Band minimum with Raman-type spin–orbit coupling, in a rectangular lattice with plane group p2mm

A spin-½ particle in the infinite plane has H = p² + 0.3 p₁σy + 0.05 σz + V, where p₁ and p₂ are the components of −i∇ along ∇x and across it (on the side of ∇y), and

V = C₁ − 0.6 C₂
C₁ = cos x cos y
C₂ = cos x cos 2y

The coordinates are the phases bᵢ·r of the cell's reciprocal basis, so ∇² = ∂x² + 0.75∂y², with energies in units of ħ²b₁²/2m. Reciprocal vectors G = (h, j) have integer entries, and |G|² = h² + 0.75j². Bound its least energy E₁ over all Bloch vectors.

Bounds are rounded outwards (lower ones down, upper ones up), and squared distances are rounded up. Percentages come from the printed numbers.

Term by term, V ≥ v = −(1×1 + 0.6×1) = −1.6. First bound E₀, the least energy of p² + V, whose eigenfunction is positive and so fully symmetric.

function | t = p² | mean square
f₁ = 1 | 0 | 1
f₂ = cos y | 0.75 | 1/2
f₃ = cos x cos y | 1.75 | 1/4
f₄ = cos 2y | 3 | 1/2
f₅ = cos 2x | 4 | 1/2
f₆ = cos x cos 2y | 4 | 1/4
f₇ = cos 2x cos y | 4.75 | 1/4
f₈ = cos 3y | 6.75 | 1/2
f₉ = cos 2x cos 2y | 7 | 1/4
f₁₀ = cos 2x cos 3y | 10.75 | 1/4

C₁f₁ = f₃
C₂f₁ = f₆
Vf₁ = f₃ − 0.6 f₆
C₁f₃ = (1/4) f₁ + (1/4) f₄ + (1/4) f₅ + (1/4) f₉
C₂f₃ = (1/4) f₂ + (1/4) f₇ + (1/4) f₈ + (1/4) f₁₀
Vf₃ = 0.25 f₁ − 0.15 f₂ + 0.25 f₄ + 0.25 f₅ − 0.15 f₇ − 0.15 f₈ + 0.25 f₉ − 0.15 f₁₀

Orthogonal to f₁ and f₃, p² + V ≥ t + v ≥ 0.75 − 1.6 = −0.85. So E = −0.871 is a lower bound if the Schur complement of p² + V − E on f₁ and f₃ is nonnegative. Each other function lowers that by at most the product of its couplings over t + v − E, which leaves [[a, b], [b, c]], with
a = 0.871 − 0.09/3.271 ≥ 0.8434
c = 0.65525 − 0.01125/0.021 − 0.03125/2.271 − 0.03125/3.271 − 0.005625/4.021 − 0.01125/6.021 − 0.015625/6.271 − 0.005625/10.021 ≥ 0.0899
b = 0.25
As a > 0 and ac ≥ b², E₀ ≥ −0.871. From above, f₁ + u f₃ has energy (0.5 u + 0.4375 u²)/(1 + 0.25 u²), and u = −0.53 gives E₀ ≤ −0.132. More functions give −0.17381 ≤ E₀ ≤ −0.17380.

Without V the least energy is min [p² − √(0.09 p² + 0.0025)] = −0.05, so E₁ ≥ −1.6500. Multiplying the minimizing spinor plane wave by that eigenfunction gives E₁ ≤ E₀ − 0.05 ≤ −0.2238. Completing squares, H = (p₁ + 0.15σy)² + p₂² − 0.0225 + 0.05σz + V. A gauge field, even a matrix one, can't bring the kinetic energy below that of the spinor's modulus, so this diamagnetic inequality gives E₁ ≥ E₀ − 0.0225 − 0.05 ≥ −0.2464. Or give a share s of p² to the spin terms and the rest to V, and add the two parts' least energies. These rows include the best of s = 0.1, 0.2, …, 0.9:

s | spin part ≥ | lattice part ≥ | E₁ ≥
0.2 | −0.1181 | −0.2251 | −0.3432
0.4 | −0.0674 | −0.3190 | −0.3864

V's symmetries, with the spin turned to match and time reversed for each reflection, leave 1/4 of the zone, a quadrilateral with corners Γ = (0, 0), Y = (0, 1/2), X = (1/2, 0) and S = (1/2, 1/2). Keep 142 spinor waves, and use H ≥ p² − 0.3 |p| − 1.65 on the rest, with |p| ≥ |G| − max |k|, in a Schur complement at energy 0.5, to get a lower matrix. Cut the domain into cells, and let μ be the lower matrix's least eigenvalue at k, which is at most the lowest band there. For any point c, μ − |k − c|² is concave in k, so its least value at the corners bounds the whole cell. With rounded entries, eight triangles give E₁ ≥ −0.2366:

corners | μ there | c | squared distance to c | least difference
Γ, (0, 1/4), (1/8, 1/8) | −0.2285, −0.1941, −0.2157 | (0.03, 0.03) | 0.0016, 0.0372, 0.0158 | −0.2315
Γ, (1/4, 0), (1/8, 1/8) | −0.2285, −0.2077, −0.2157 | (0.08, 0) | 0.0064, 0.0289, 0.0138 | −0.2366
(0, 1/4), Y, (1/4, 1/4) | −0.1941, −0.1332, −0.1743 | (0.09, 0.25) | 0.0081, 0.0550, 0.0256 | −0.2022
(1/8, 1/8), (0, 1/4), (1/4, 1/4) | −0.2157, −0.1941, −0.1743 | (0.11, 0.14) | 0.0004, 0.0212, 0.0287 | −0.2161
(1/8, 1/8), (1/4, 0), (1/4, 1/4) | −0.2157, −0.2077, −0.1743 | (0.17, 0.08) | 0.0036, 0.0112, 0.0281 | −0.2193
(1/4, 0), X, (1/4, 1/4) | −0.2077, −0.1366, −0.1743 | (0.25, 0.04) | 0.0012, 0.0637, 0.0331 | −0.2089
(1/4, 1/4), Y, S | −0.1743, −0.1332, −0.0891 | (0.21, 0.37) | 0.0124, 0.0568, 0.0968 | −0.1900
(1/4, 1/4), X, S | −0.1743, −0.1366, −0.0891 | (0.35, 0.19) | 0.0127, 0.0496, 0.0946 | −0.1870

Ritz's value at Γ gives E₁ ≤ −0.228410. The slack is the distance to the best upper bound, as a share of E₀ − E₁ ≈ 0.0546. Now bisect the worst cell repeatedly, each half keeping its parent's bound if that is better. Here the corner values and distances aren't rounded.

method | E₁ ≥ | slack | time
diamagnetic | −0.2464 | 33% | –
sharing, s = 0.2 | −0.3432 | 210% | –
two triangles | −0.2792 | 93% | 28 ms
eight triangles | −0.2354 | 13% | 0.2 s
30 triangles | −0.228417 | 0.013% | 0.7 s

So −0.228417 ≤ E₁ ≤ −0.228410. The spin terms gain between 1.09 and 1.10 times what they do without V. At other couplings:

spin–orbit terms times | E₀ − E₁ | without V | a near-best k
0.5 | [0.0511, 0.0512] | 0.0500 | (0, 0)
1 | [0.0546, 0.0547] | 0.0500 | (0, 0)
1.5 | [0.0668, 0.0669] | 0.0630 | (0.18, 0)